Uncertainty principles compared for a three-term power-law potential in three dimensions

(a) A particle in three dimensions has H = −∇² + V with V = 2r³ − 2/r + 6/r² (ħ²/2m = 1). E₀ is its lowest energy with angular momentum ℓ = 2. Find which inequalities for the kinetic energy T bound E₀, and how well.
(b) As in (a), with V = 2r³ − 2/r + 8/r² and ℓ = 3.

Bounds are rounded outwards (lower ones down, upper ones up). Gaps and percentages come from the rounded numbers as printed.

(a) Writing ψ = r²Yf(r), with Y a spherical harmonic, makes f a radial function in 7 dimensions, with ∇²f = f″ + 6f′/r and weight r⁶.

The radial field r^q has divergence (q + 6)r^(q − 1), so Cauchy–Schwarz gives 4T⟨r^(2q)⟩ ≥ (q + 6)²⟨r^(q − 1)⟩². The power means ⟨r^k⟩^(1/k) grow with k.

Hardy, q = −1. T ≥ (25/4)⟨1/r²⟩, so H ≥ U = 2r³ − 2/r + 49/(4r²), and
  r²(U − 101/10) = 2r⁵ − 101r²/10 − 2r + 49/4 = (r − 13/10)²(2r³ + 26r²/5 + 507r/50 + 58439/14000) + (1849/560)(r − 2697/2150)² ≥ 0
gives E₀ ≥ 101/10 = 10.1.

Coulomb, q = 0. With s = 1/⟨1/r⟩, T ≥ 9/s², while ⟨r³⟩ ≥ s³, ⟨1/r⟩ = 1/s and ⟨1/r²⟩ ≥ 1/s². So ⟨H⟩ ≥ F = 2s³ − 2/s + 15/s², and
  s²(F − 93/8) = 2s⁵ − 93s²/8 − 2s + 15 = (s − 4/3)²(2s³ + 16s²/3 + 32s/3 + 1213/552) + (12769/2484)(s − 166/113)² ≥ 0
gives E₀ ≥ 93/8 = 11.625.

Heisenberg, q = 1. With s = √⟨r²⟩, T ≥ 49/(4s²). But ⟨1/r⟩ ≥ 1/s points the wrong way for −2/r, so the minimum of 2s³ − 2/s + 73/(4s²), about 13.37, is not shown to be a bound.

Sharing T. A share α holds off the attraction, as αT − 2⟨1/r⟩ ≥ −1/(9α) by q = 0, and the rest uses q = 1, with s = √⟨r²⟩ and T ≥ 49/(4s²). The best share is near 0.13. For α = 1/5 the rest is at least F = 2s³ + 79/(5s²), and
  s²(F − 338/25) = 2s⁵ − 338s²/25 + 79/5 = (s − 7/5)²(2s³ + 28s²/5 + 294s/25 + 804/125) + 2(s − 63/50)² + 113/6250 ≥ 0
gives E₀ ≥ −5/9 + 338/25 = 2917/225 > 12.964.

Upper bound. The mean energy of any trial state is at least E₀. The state f = r e^(−a²r²/2) has ⟨rⁿ⁺²⟩/⟨rⁿ⟩ = (n + 9)/(2a²) and ⟨r⟩ = 128/(35√π·a), and kinetic energy 39a²/14. So ⟨H⟩ = 39a²/14 + 256/(7√π·a³) − 64a/(35√π) + 12a²/7, which has a minimum near a = 1.49, and a = 3/2 gives E₀ ≤ 351/56 + 2048/(189√π) − 96/(35√π) + 27/7 < 14.692.

So 12.964 ≤ E₀ ≤ 14.692, a gap of 19% of the height above the bottom of the well (8.88). Numerically (uncertified) E₀ ≈ 14.6780. On the same scale the lower bounds 10.100, 11.625 and 12.964 miss it by 52%, 34% and 19%, and the upper by 0.16%.

(b) Writing ψ = r³Yf(r), with Y a spherical harmonic, makes f a radial function in 9 dimensions, with ∇²f = f″ + 8f′/r and weight r⁸.

The radial field r^q has divergence (q + 8)r^(q − 1), so Cauchy–Schwarz gives 4T⟨r^(2q)⟩ ≥ (q + 8)²⟨r^(q − 1)⟩².

Hardy, q = −1. T ≥ (49/4)⟨1/r²⟩, so H ≥ U = 2r³ − 2/r + 81/(4r²), and
  r²(U − 71/5) = 2r⁵ − 71r²/5 − 2r + 81/4 = r(r − 7/5)²(2r² + 28r/5 + 294/25) + (969/125)(r − 412/255)² + 8831/637500 ≥ 0
gives E₀ ≥ 71/5 = 14.2.

Coulomb, q = 0. With s = 1/⟨1/r⟩, T ≥ 16/s², while ⟨r³⟩ ≥ s³, ⟨1/r⟩ = 1/s and ⟨1/r²⟩ ≥ 1/s². So ⟨H⟩ ≥ F = 2s³ − 2/s + 24/s², and
  s²(F − 16) = 2s⁵ − 16s² − 2s + 24 = (s − 3/2)²(2s³ + 6s² + 27s/2 + 10) + (s − 19/16)² + 23/256 ≥ 0
gives E₀ ≥ 16.

Heisenberg, q = 1. With s = √⟨r²⟩, T ≥ 81/(4s²). But ⟨1/r⟩ ≥ 1/s points the wrong way for −2/r, so the minimum of 2s³ − 2/s + 113/(4s²), about 17.92, is not shown to be a bound.

Sharing T. A share α holds off the attraction, as αT − 2⟨1/r⟩ ≥ −1/(16α) by q = 0, and the rest uses q = 1, with s = √⟨r²⟩ and T ≥ 81/(4s²). The best share is near 0.086. For α = 1/8 the rest is at least F = 2s³ + 823/(32s²), and
  s²(F − 181/10) = 2s⁵ − 181s²/10 + 823/32 = (s − 31/20)²(2s³ + 31s²/5 + 2883s/200 + 3691/1000) + 8(s − 29/20)² + 161s/16000 + 12449/400000 ≥ 0
gives E₀ ≥ −1/2 + 181/10 = 88/5 = 17.6.

Upper bound. The state f = r e^(−a²r²/2) has ⟨rⁿ⁺²⟩/⟨rⁿ⟩ = (n + 11)/(2a²) and ⟨r⟩ = 256/(63√π·a), and kinetic energy 67a²/18. So ⟨H⟩ = 67a²/18 + 1024/(21√π·a³) − 512a/(315√π) + 16a²/9, which has a minimum near a = 1.51, and a = 3/2 gives E₀ ≤ 67/8 + 8192/(567√π) − 256/(105√π) + 4 < 19.151.

So 17.600 ≤ E₀ ≤ 19.151, a gap of 13% of the height above the bottom of the well (11.8). Numerically (uncertified) E₀ ≈ 19.1295. On the same scale the lower bounds 14.200, 16.000 and 17.600 miss it by 42%, 27% and 13%, and the upper by 0.18%.